A ladder of bounds on the lowest ¹A₁, ³B₂ and ³A₁ levels of H₅³⁺ (fan of three triangles, R = 3 bohr)

Two electrons move in the continuum around fixed nuclei: H(2), H(3), H(4) and H(5) follow each other at steps of 60° on a circle of radius R about H(1), where R = 3. In atomic units Ĥ = h₁ + h₂ + 1/r₁₂, with h = −∇²/2 − 1/r_H(1) − 1/r_H(2) − 1/r_H(3) − 1/r_H(4) − 1/r_H(5). Energies omit the nuclear repulsion, 7·1/3 + 2·1/5.196 + 1/6 ≈ 2.885. The point group is C2v, with H(1) at (0, 0, −1.04), H(2) at (0, 3.00, −1.04) and H(3) at (0, 1.50, 1.56) and the others placed by symmetry. In each of the sectors ¹A₁ (totally symmetric), ³B₂ (transforming like y) and ³A₁, the levels are E₀ ≤ E₁ ≤ …, with each multiplet counted once. Enclose E₀.

Bounds are rounded outwards (lower ones and ρ down, upper ones up). Percentage gaps come from the printed numbers.

The simplest bound unites the centres. With the hydrogen-like g_A = −∇²/2 − 5/r_A, h = (1/5)g_H(1) + (1/5)g_H(2) + (1/5)g_H(3) + (1/5)g_H(4) + (1/5)g_H(5), so dropping the repulsion and filling each g's shells gives at least −25 for singlets (1s²) and −15.625 for triplets (1s 2s). The states of h below −0.541 are counted by the eigenvalues above 1 of its Birman–Schwinger kernel. Expanding that in 1425 Sturmians, with a bound on the rest, shows that eigenvalue number 31 is at most 0.989, so there are only 30: 13×a₁ + 8×b₂ + 6×b₁ + 3×a₂. Gaussian orbitals |i⟩ approximate those, and 4×a₁ + 2×b₂ + a₂ + b₁ more allow for correlation. Bounds on their residuals prove h ≥ Σ eᵢ|i⟩⟨i| − 0.541(1 − P), where P projects on all 38. These are the main ones used below, with their radius about the centre of charge, their mean inverse distance from each kind of centre (which shows where they sit) and their e:

orbital | √⟨r²⟩ | ⟨1/r_H(1)⟩ | ⟨1/r_H(2)⟩ | ⟨1/r_H(3)⟩ | e
1a₁ | 1.93 | 0.75 | 0.33 | 0.49 | −1.9413
1b₂ | 2.72 | 0.38 | 0.43 | 0.52 | −1.6633
2a₁ | 2.32 | 0.67 | 0.30 | 0.57 | −1.6183
3a₁ | 3.21 | 0.47 | 0.60 | 0.29 | −1.4315
2b₂ | 3.1 | 0.34 | 0.47 | 0.53 | −1.3957

¹A₁ has 17·18/2 (a₁⊗a₁) + 10·11/2 (b₂⊗b₂) + 7·8/2 (b₁⊗b₁) + 4·5/2 (a₂⊗a₂) = 246 configurations. ³B₂ has 17·10 (a₁⊗b₂) + 7·4 (b₁⊗a₂) = 198 configurations. ³A₁ has 17·16/2 (a₁⊗a₁) + 10·9/2 (b₂⊗b₂) + 7·6/2 (b₁⊗b₁) + 4·3/2 (a₂⊗a₂) = 208 configurations. Without repulsion a configuration has its bare energy, the sum of its e. A state with an electron outside P is only known to lie above −1.9413 − 0.541 = −2.4823, a ceiling on every bound from these orbitals. Bazley's projection restores part of the repulsion: by Cauchy–Schwarz, 1/r₁₂ is at least the operator that is (Q r₁₂ Q)⁻¹ on a set Q of configurations and 0 elsewhere, so that replacement lowers every level.

Alone in Q, a configuration is lifted by 1/⟨r₁₂⟩, which is less than its true ⟨1/r₁₂⟩, while the others stay at their bare energies. The lowest few are:

sector | configuration | bare | ⟨r₁₂⟩ | bare + 1/⟨r₁₂⟩ | ⟨1/r₁₂⟩
¹A₁ | (1a₁)² | −1.9413 − 1.9413 = −3.8826 | 2.492 | −3.48 | 0.526
¹A₁ | 1a₁ 2a₁ | −1.9413 − 1.6183 = −3.5596 | 2.274 | −3.12 | 0.598
¹A₁ | 1a₁ 3a₁ | −1.9413 − 1.4315 = −3.3728 | 3.385 | −3.08 | 0.416
¹A₁ | (1b₂)² | −1.6633 − 1.6633 = −3.3266 | 3.448 | −3.04 | 0.412
³B₂ | 1a₁ 1b₂ | −1.9413 − 1.6633 = −3.6046 | 3.599 | −3.33 | 0.316
³B₂ | 1a₁ 2b₂ | −1.9413 − 1.3957 = −3.3370 | 3.428 | −3.05 | 0.330
³B₂ | 1b₂ 2a₁ | −1.6633 − 1.6183 = −3.2816 | 3.398 | −2.99 | 0.333
³B₂ | 1b₂ 3a₁ | −1.6633 − 1.4315 = −3.0948 | 4.614 | −2.88 | 0.264
³A₁ | 1a₁ 2a₁ | −1.9413 − 1.6183 = −3.5596 | 3.268 | −3.25 | 0.345
³A₁ | 1a₁ 3a₁ | −1.9413 − 1.4315 = −3.3728 | 3.564 | −3.09 | 0.317
³A₁ | 1b₂ 2b₂ | −1.6633 − 1.3957 = −3.0590 | 4.158 | −2.82 | 0.281
³A₁ | 2a₁ 3a₁ | −1.6183 − 1.4315 = −3.0498 | 3.809 | −2.79 | 0.302

With Q made of all configurations of the lowest orbitals (30 s in all), each sector's first two levels are bounded as follows:

orbitals | size of Q in ¹A₁ | E₀ ≥ | E₁ ≥ | size of Q in ³B₂ | E₀ ≥ | E₁ ≥ | size of Q in ³A₁ | E₀ ≥ | E₁ ≥
1 | 1 | −3.5596 | −3.4814 | 0 | −3.6046 | −3.3370 | 0 | −3.5596 | −3.3728
2 | 2 | −3.5596 | −3.4772 | 1 | −3.3370 | −3.3268 | 0 | −3.5596 | −3.3728
3 | 4 | −3.4721 | −3.3728 | 2 | −3.3370 | −3.3267 | 1 | −3.3728 | −3.2537
4 | 7 | −3.4686 | −3.1279 | 3 | −3.3370 | −3.3206 | 3 | −3.2532 | −3.0901
6 | 10 | −3.4663 | −3.1241 | 6 | −3.3193 | −3.0425 | 4 | −3.2517 | −3.0897
9 | 18 | −3.4612 | −3.1229 | 13 | −3.3150 | −3.0413 | 9 | −3.2446 | −3.0858
13 | 38 | −3.4591 | −3.1151 | 23 | −3.3137 | −3.0380 | 25 | −3.2413 | −3.0843
30 | 154 | −3.4561 | −3.1110 | 122 | −3.3119 | −3.0318 | 124 | −3.2386 | −3.0793
34 | 202 | −3.4540 | −3.1103 | 168 | −3.3112 | −3.0303 | 168 | −3.2373 | −3.0777
38 | 246 | −3.4529 | −3.1079 | 198 | −3.3109 | −3.0299 | 208 | −3.2356 | −3.0768

For a normalized ψ of K symmetrized correlated Gaussians, λ = ⟨Ĥ⟩ is an upper bound and r = (Ĥ − λ)ψ is the residual. If λ < ρ ≤ E₁, then (Ĥ − E₀)(Ĥ − ρ) ≥ 0, which gives Temple's E₀ ≥ λ − ‖r‖²/(ρ − λ). Even with half its kinetic energy, h is certified to stay above −2.7. So with T the electrons' kinetic energy and any s > 0, Ĥ + c ≥ (T + s)/2 for c = 5.4 + s/2. Dividing the product by Ĥ + c discounts the residual's short wavelengths, and gives the weighted bound E₀ ≥ λ − μ(ρ + c)/(ρ − λ) for a certified μ ≥ 2⟨r|(T + s)⁻¹|r⟩. Both norms are rounded up far enough to cover the rounding of λ.

¹A₁ has ρ = −3.108, s = 1 and c = 5.9:

K | λ | ‖r‖² | μ | Temple's bound | weighted bound | seconds
4 | −3.389 | 0.574 | 0.0900 | −5.44 | −4.284 | 0.1
8 | −3.419 | 0.424 | 0.0353 | −4.79 | −3.736 | 0.3
16 | −3.434 | 0.312 | 0.0140 | −4.392 | −3.554 | 0.6
32 | −3.4392 | 0.190 | 0.00430 | −4.013 | −3.4755 | 1.5
64 | −3.44083 | 0.101 | 0.000796 | −3.745 | −3.44751 | 4.8
128 | −3.441119 | 0.0375 | 0.000113 | −3.554 | −3.442067 | 17
256 | −3.441157 | 0.0168 | 1.65×10⁻⁵ | −3.4916 | −3.441296 | 69

In the last row ρ − λ = 0.333157, so the weighted bound subtracts 1.65×10⁻⁵·2.792/0.333157 ≤ 0.000139.

³B₂ has ρ = −3.03, s = 1 and c = 5.9:

K | λ | ‖r‖² | μ | Temple's bound | weighted bound | seconds
4 | −3.255 | 0.545 | 0.0787 | −5.68 | −4.259 | 0.2
8 | −3.282 | 0.407 | 0.0334 | −4.90 | −3.663 | 0.3
16 | −3.297 | 0.277 | 0.0129 | −4.34 | −3.436 | 0.7
32 | −3.3029 | 0.185 | 0.00354 | −3.981 | −3.3402 | 1.7
64 | −3.30422 | 0.0924 | 0.000666 | −3.642 | −3.31120 | 5.1
128 | −3.304469 | 0.0357 | 8.98×10⁻⁵ | −3.435 | −3.305408 | 18
256 | −3.304500 | 0.0171 | 1.30×10⁻⁵ | −3.3668 | −3.304636 | 69

In the last row ρ − λ = 0.274500, so the weighted bound subtracts 1.30×10⁻⁵·2.87/0.274500 ≤ 0.000136.

³A₁ has ρ = −3.077, s = 1 and c = 5.9:

K | λ | ‖r‖² | μ | Temple's bound | weighted bound | seconds
4 | −3.187 | 0.625 | 0.0631 | −8.87 | −4.807 | 0.2
8 | −3.210 | 0.431 | 0.0300 | −6.46 | −3.847 | 0.3
16 | −3.221 | 0.267 | 0.0116 | −5.08 | −3.449 | 0.8
32 | −3.2263 | 0.194 | 0.00289 | −4.53 | −3.2810 | 1.8
64 | −3.2273 | 0.0882 | 0.000556 | −3.815 | −3.2378 | 5.4
128 | −3.22752 | 0.0453 | 9.33×10⁻⁵ | −3.529 | −3.22927 | 18
256 | −3.227560 | 0.0202 | 1.49×10⁻⁵ | −3.362 | −3.227840 | 66

In the last row ρ − λ = 0.150560, so the weighted bound subtracts 1.49×10⁻⁵·2.823/0.150560 ≤ 0.000280.

Here are the lower bounds together. In brackets is each one's gap to the best upper bound, relative to the ionization energy (the ion's ground energy, from a separate trial function, less this level's upper bound: −1.939 + 3.441 = 1.502 for ¹A₁, −1.939 + 3.304 = 1.365 for ³B₂, −1.939 + 3.227 = 1.288 for ³A₁).

method | ¹A₁ | ³B₂ | ³A₁
united centres | −25 (1435%) | −15.625 (903%) | −15.625 (963%)
bare | −3.8826 (29%) | −3.6046 (22%) | −3.5596 (26%)
Bazley, one configuration | −3.5596 (7.9%) | −3.3370 (2.4%) | −3.3728 (11%)
Bazley, 38 orbitals | −3.4529 (0.78%) | −3.3109 (0.47%) | −3.2356 (0.62%)
Temple | −3.4916 (3.4%) | −3.3668 (4.6%) | −3.362 (10%)
weighted | −3.441296 (0.0093%) | −3.304636 (0.010%) | −3.227840 (0.022%)
E₀ ∈ | [−3.441296, −3.441157] | [−3.304636, −3.304500] | [−3.227840, −3.227560]

³B₂ − ¹A₁ is in [0.136521, 0.136796], and the first row whose bound on ³B₂ proves that order is "Bazley, one configuration". ³A₁ − ¹A₁ is in [0.213317, 0.213736], and the first row whose bound on ³A₁ proves that order is "Bazley, one configuration". Adding at least 2.884 for the centres puts ¹A₁ above −0.558, at least 0.442 above separated ground-state H + H + H⁺ + H⁺ + H⁺ (−1/2 − 1/2 = −1). Adding at least 2.884 for the centres puts ³B₂ above −0.421, at least 0.579 above separated ground-state H + H + H⁺ + H⁺ + H⁺. The lowest triplet is ³B₂, as the same methods give ³A₁ ≥ −3.227840, ³B₁ ≥ −2.8501 and ³A₂ ≥ −2.6591. The last trial functions have these means, which are not bounds (Σ runs over the electrons, and equivalent centres are averaged):

state | kinetic energy | r₁₂ | 1/r₁₂ | Σ1/r_H(1) | Σ1/r_H(2) | Σ1/r_H(3)
¹A₁ | 0.840 | 3.24 | 0.371 | 1.253 | 0.701 | 0.999
³B₂ | 1.000 | 4.03 | 0.278 | 1.024 | 0.810 | 0.970
³A₁ | 1.149 | 3.61 | 0.309 | 1.307 | 0.650 | 1.039